Bosons at fillings 2/3, 1 and 10 of the lowest Landau level, with V₀ = 1, V₄ = 0.3 and V₆ = 0.1

Spinless bosons on the infinite plane are confined to the lowest Landau level, with ν particles per flux quantum. A pair with relative angular momentum m costs Vₘ, with V₀ = 1, V₄ = 0.3 and V₆ = 0.1, and all others zero. We bound e, the least energy per particle, in this projected model.

Bounds are rounded outwards: lower ones down, and upper ones (the trial states' energies) up. Gaps and percentages come from the printed numbers.

The guiding centres Rⱼ have a structure factor s = ⟨|Σⱼ exp(ik·Rⱼ)|²⟩/N ≥ 0, averaged over angles and without the mean density's peak. Write x = k² and [f] = ∫s f exp(−x/2) dx. A particle has on average aₘ = 2ν − 2(−1)ᵐ + [Lₘ] ≥ 0 partners of relative angular momentum m, with Laguerre's Lₘ(x). The statistics make aₘ = 0 for odd m. With U = L₀ + 0.3L₄ + 0.1L₆ = 7/5 − (9/5)x + (33/20)x² − (8/15)x³ + (3/40)x⁴ − (1/200)x⁵ + (1/7200)x⁶, e = ½ΣVₘaₘ = 1.4ν − 1.4 + [U]/2. Since s ≥ 0, any W ≤ U has [W] ≤ [U]. A certificate is a W whose moment the constraints bound from below. Interval arithmetic proves each inequality for all x > 0.

ν = 2/3. No short certificate was found that gains much.

ν = 1.
W = −0.219L₁ + 0.038L₃ + 0.323L₄ + 0.01L₅ + 0.101L₆ + 0.001L₇ = 0.254 − 1.85x + 3.688x²/2 − 3.485x³/6 + 1.923x⁴/24 − 0.637x⁵/120 + 0.108x⁶/720 − 0.001x⁷/5040 ≤ U

x | 0.5 | 1 | 2 | 4 | 6.5 | 10 | 14
U | 0.850 | 0.787 | 1.182 | 1.116 | −0.714 | 3.956 | 73.98
W | −0.278 | −0.258 | 0.405 | 0.872 | −0.722 | 3.753 | 73.62

So [W] = 1.188 − 0.508ν + 0.323a₄ + 0.101a₆, and e ≥ 0.34.

ν = 10.
W = 0.3L₁ − 0.2L₃ − 0.2L₅ = −0.1 + 1.3x − 2.6x²/2 + 2.2x³/6 − x⁴/24 + 0.2x⁵/120 ≤ U

x | 0.5 | 1 | 2 | 4 | 7 | 10 | 16.6
U | 0.850 | 0.787 | 1.182 | 1.116 | −0.903 | 3.956 | 285
W | 0.268 | 0.227 | −0.380 | −1.193 | −0.963 | −0.433 | 277

So [W] = 0.2 + 0.2ν, and e ≥ 12.6 + 1.1 = 13.7.

From above, a condensate with one vortex in each cell of area 2π has e = νΣU(G²) exp(−G²/2), over all reciprocal vectors. The triangular lattice's first shells, of six each, have G² = 4π/√3 times 1, 3 and 4, where U = −0.9350, 2419 and 21550. The table sums all shells, unrounded. Laughlin's 1/p state has aₘ = 0 for m < p, so its energy is at most the largest that the constraints then allow.

State | ν = 2/3 | ν = 1 | ν = 10
triangular vortex lattice | 1.06 | 1.59 | 15.89
square vortex lattice | 1.13 | 1.69 | 16.81
domains of Laughlin's 1/2 and a vortex lattice | 1.09 (lattice at ν = 3/4) | 1.79 (lattice at ν = 5/4) | –

Optimized lower bounds follow, first from the pair constraints up to a given m, and last with one group of them left out.

Constraints | ν = 2/3 | ν = 1 | ν = 10 | Time
m ≤ 6 | 0 | 0.35 | 13.88 | 0.02 s
m ≤ 7 | 0 | 0.35 | 13.88 | 0.02 s
m ≤ 11 | 0.05 | 0.55 | 14.78 | 0.04 s
m ≤ 15 | 0.08 | 0.57 | 14.80 | 0.08 s
m ≤ 19 | 0.08 | 0.57 | 14.80 | 0.07 s
m ≤ 19 without the statistics' zeros | 0 | 0 | 11.64 | –
m ≤ 19 without aₘ ≥ 0 | −0.16 | 0.37 | 14.64 | –

With gaps relative to the best trial energy:
At ν = 2/3, 0.08 ≤ e ≤ 1.06 (92%).
At ν = 1, 0.57 ≤ e ≤ 1.59 (64%).
At ν = 10, 14.80 ≤ e ≤ 15.89 (6.9%).

The first amplitudes at the relaxations' optima are uncertified, and 0 means under 0.0005.

m | 0 | 2 | 4 | 6
ν = 2/3: aₘ with pair constraints | 0 | 5.28 | 0 | 1.68
in the best trial state | 1.55 | 4.09 | 0 | 5.71
ν = 1: aₘ with pair constraints | 0.72 | 7.38 | 0 | 4.36
in the best trial state | 2.32 | 6.13 | 0 | 8.57
ν = 10: aₘ with pair constraints | 21.58 | 62.65 | 0 | 80.25
in the best trial state | 23.19 | 61.31 | 0 | 85.71